Ising model on the stuffed honeycomb lattice, with J₁, J₁′, J₂ and Y

The infinite stuffed honeycomb lattice consists of the integer points (x, y), of type A where x − y is divisible by 3 and B elsewhere, with metric R² = x² + xy + y². Each site has a spin σ = ±1, and H = Σ J σᵢσⱼ + Σ Y σᵢσⱼσₖσₗ, counting each pair once, with couplings labelled by symmetry class. Y acts on every image of the rhombus (0,0), (1,0), (−1,1), (0,1) (2 per site).

class | R² | example | pairs per site
1 | 1 | (0,0) to (1,0), A–B | 2
1′ | 1 | (1,0) to (0,1), B–B | 1
2 | 3 | (2,0) to (0,1), B–B | 2

Bound the ground-state energy per site, E₀, for (J₁, J₁′, J₂, Y) = (−6, −5, 6, −1), (4, 3, 4, 2), (−4, 1, 1, 1) and (4, 1, 1, −1).

With spatial averages C = ⟨σᵢσⱼ⟩ and U = ⟨σᵢσⱼσₖσₗ⟩, the energy per site is E = 2J₁C₁ + J₁′C₁′ + 2J₂C₂ + 2YU. An inequality that holds in every state of a small cluster can be averaged over all the cluster's symmetry images. That makes it a linear constraint on these moments in any configuration, periodic or not. Below, a, b, c, … are the values on a cluster's sites, in order, and brackets give the classes of their pairs. Each step adds a constraint that the last optimum violates, and minimizes E again. The steps were picked from a wider search, with the final certificate known.

For (−6, −5, 6, −1), E = −12C₁ − 5C₁′ + 12C₂ − 2U. Term by term, E ≥ −31 at the moments (C₁, C₁′, C₂, U) = (1, 1, −1, 1).
On the triangle a (−1,0), b (0,0), c (0,1) [ab, bc in class 1; ac in 2], ⟨(a−b+c)²⟩ = 3 − 4C₁ + 2C₂ ≥ 1, as the sum is odd, so L₁ = 1 − 2C₁ + C₂ ≥ 0. It was −2 at the last optimum; now linear programming gives E ≥ −19 at (0, 1, −1, 1).
On the triangle a (1,0), b (2,0), c (0,1) [ab, ac in 1′; bc in 2], (b+c−a)² ≥ 1 gives L₂ = 1 − 2C₁′ + C₂ ≥ 0. It was −2; now E ≥ −14 at (0, 0, −1, 1).
On (2,0), (0,1), (1,2) [all pairs in class 2], (a+b+c)² ≥ 1 gives L₃ = 1 + 3C₂ ≥ 0. It was −2; now E ≥ −35/3 at (1/3, 1/3, −1/3, 1).
On the rhombus a (0,0), b (1,0), c (−1,1), d (0,1) [ab, ac, ad in 1; bd, cd in 1′; bc in 2; abcd in U], ⟨(1−a)(1−b)(1−c)(1+d) + (1+a)(1+b)(1+c)(1−d)⟩ = 2 + 2C₁ − 4C₁′ + 2C₂ − 2U, so L₄ = 1 + C₁ − 2C₁′ + C₂ − U ≥ 0. It was −2/3; now E ≥ −31/3 at (1/3, 1/3, −1/3, 1/3).
The certificate is E + 31/3 = 7L₁ + (1/2)L₂ + (5/6)L₃ + 2L₄, in which no term is negative. From above, a search of periodic cells suggests σ = −1 only where y ≡ 0, 1 mod 4 (12-site cell). Per cell 8 of 24, 4 of 12 and 16 of 24 pairs are antiparallel, which matches the optimum, so E₀ = −31/3.
Relative to the ordering energy (a uniformly random configuration’s energy minus this one’s), 31/3, the gap went 200%, 84%, 35%, 13%, 0, and dropping one constraint reopens it to 90% (L₁), 6.5% (L₂), 16% (L₃) or 13% (L₄). For general couplings the multipliers are −J₁ − Y on L₁, (4Y − J₁′)/2 on L₂, (2J₁ + J₁′ + 4J₂ + 2Y)/6 on L₃ and −2Y on L₄. Varying Y alone, the proof holds for −5/4 ≤ Y ≤ 0.

For (4, 3, 4, 2), E = 8C₁ + 3C₁′ + 8C₂ + 4U. With L₁ to L₄, E ≥ −53/3 at (−1, −1, −1/3, −1).
On the sites of L₁, (a+b+c)² ≥ 1 gives L₅ = 1 + 2C₁ + C₂ ≥ 0. It was −4/3; now E ≥ −37/3 at (−1/3, −1, −1/3, −1).
On (0,0), (1,0), (0,1) [ab, ac in 1; bc in 1′], (a+b+c)² ≥ 1 gives L₆ = 1 + 2C₁ + C₁′ ≥ 0. It was −2/3; now E ≥ −31/3 at (−1/3, −1/3, −1/3, −1).
On the sites of L₄, ⟨(1−a)(1−b)(1−c)(1−d) + (1+a)(1+b)(1+c)(1+d)⟩ = 2 + 6C₁ + 4C₁′ + 2C₂ + 2U, so L₇ = 1 + 3C₁ + 2C₁′ + C₂ + U ≥ 0. It was −2; now E ≥ −59/9 at (−1/9, 1/3, −1/3, −1).
On the sites of L₄, ⟨(1−a)(1+b)(1+c)(1−d) + (1+a)(1−b)(1−c)(1+d)⟩ = 2 − 2C₁ − 4C₁′ + 2C₂ + 2U, so L₈ = 1 − C₁ − 2C₁′ + C₂ + U ≥ 0. It was −8/9; now E ≥ −17/3 at (−1/3, 1/3, −1/3, −1/3).
The certificate is E + 17/3 = (1/2)L₂ + (7/6)L₃ + 3L₇ + L₈. Take σ = −1 only where 4x − y ≡ 0, 1, 2, 3, 5, 10 mod 12 (12-site cell). Per cell 16 of 24, 4 of 12 and 16 of 24 pairs are antiparallel, which matches the optimum, so E₀ = −17/3.
Relative to the ordering energy, 17/3, the gap went 212%, 118%, 82%, 16%, 0, and dropping one constraint reopens it to 41% (L₃), 82% (L₇) or 16% (L₈). Dropping just L₂ costs nothing. The simpler choice of σ = −1 only where x − y ≡ 0, 1, 5 mod 6 (6-site cell) has moments (1/3, −1/3, −1/3, −1), so the certificate's nonzero term is L₂ = 4/3, and it lies (1/2)·(4/3) = 2/3 above the lower bound.

For (−4, 1, 1, 1), E = −8C₁ + C₁′ + 2C₂ + 2U. With L₁ to L₈, E ≥ −9 at (1, −1, 1, −1).
On the sites of L₆, (b+c−a)² ≥ 1 gives L₉ = 1 − 2C₁ + C₁′ ≥ 0. It was −2; now E ≥ −17/3 at (1/3, −1/3, −1/3, −1).
The certificate is E + 17/3 = (4/3)L₁ + (2/3)L₈ + (7/3)L₉ + (4/3)(1 + U). Take σ = −1 only where x − y ≡ 0, 1, 5 mod 6 (6-site cell). Per cell 4 of 12, 4 of 6 and 8 of 12 pairs are antiparallel, which matches the optimum, so E₀ = −17/3.
Relative to the ordering energy, 17/3, the gap went 59%, 0, and dropping one constraint reopens it to 24% (L₈) or 59% (L₉). Dropping just L₁ costs nothing. As C₂ = −1/3 + (5/3)L₁ − (2/3)L₈ − (4/3)L₉ + (2/3)(1 + U), any configuration within ε of E₀ has −1/3 − ε ≤ C₂ ≤ −1/3 + (5/4)ε.

For (4, 1, 1, −1), E = 8C₁ + C₁′ + 2C₂ − 2U. With L₁ to L₉, E ≥ −17/3 at (−1/3, −1/3, −1/3, 1).
The certificate is E + 17/3 = (4/15)L₃ + (6/5)L₄ + (17/5)L₆ + (4/5)(1 − U). Take σ = −1 only where x + y ≡ 0 mod 2 (6-site cell). Per cell 8 of 12, 4 of 6 and 8 of 12 pairs are antiparallel, which matches the optimum, so E₀ = −17/3.
Relative to the ordering energy, 17/3, dropping one constraint reopens the gap to 24% (L₄) or 41% (L₆). Dropping just L₃ costs nothing. For general couplings the multipliers are (2J₁′ + 10J₂ − 2J₁)/15 on L₃, (2J₁ − 2J₁′)/5 on L₄, (4J₁ + J₁′)/5 on L₆ and (2J₁′ − 2J₁ − 10Y)/5 on (1 − U). Varying Y alone, the proof holds for Y ≤ −3/5.

The searches whose results were kept took 0.4 s.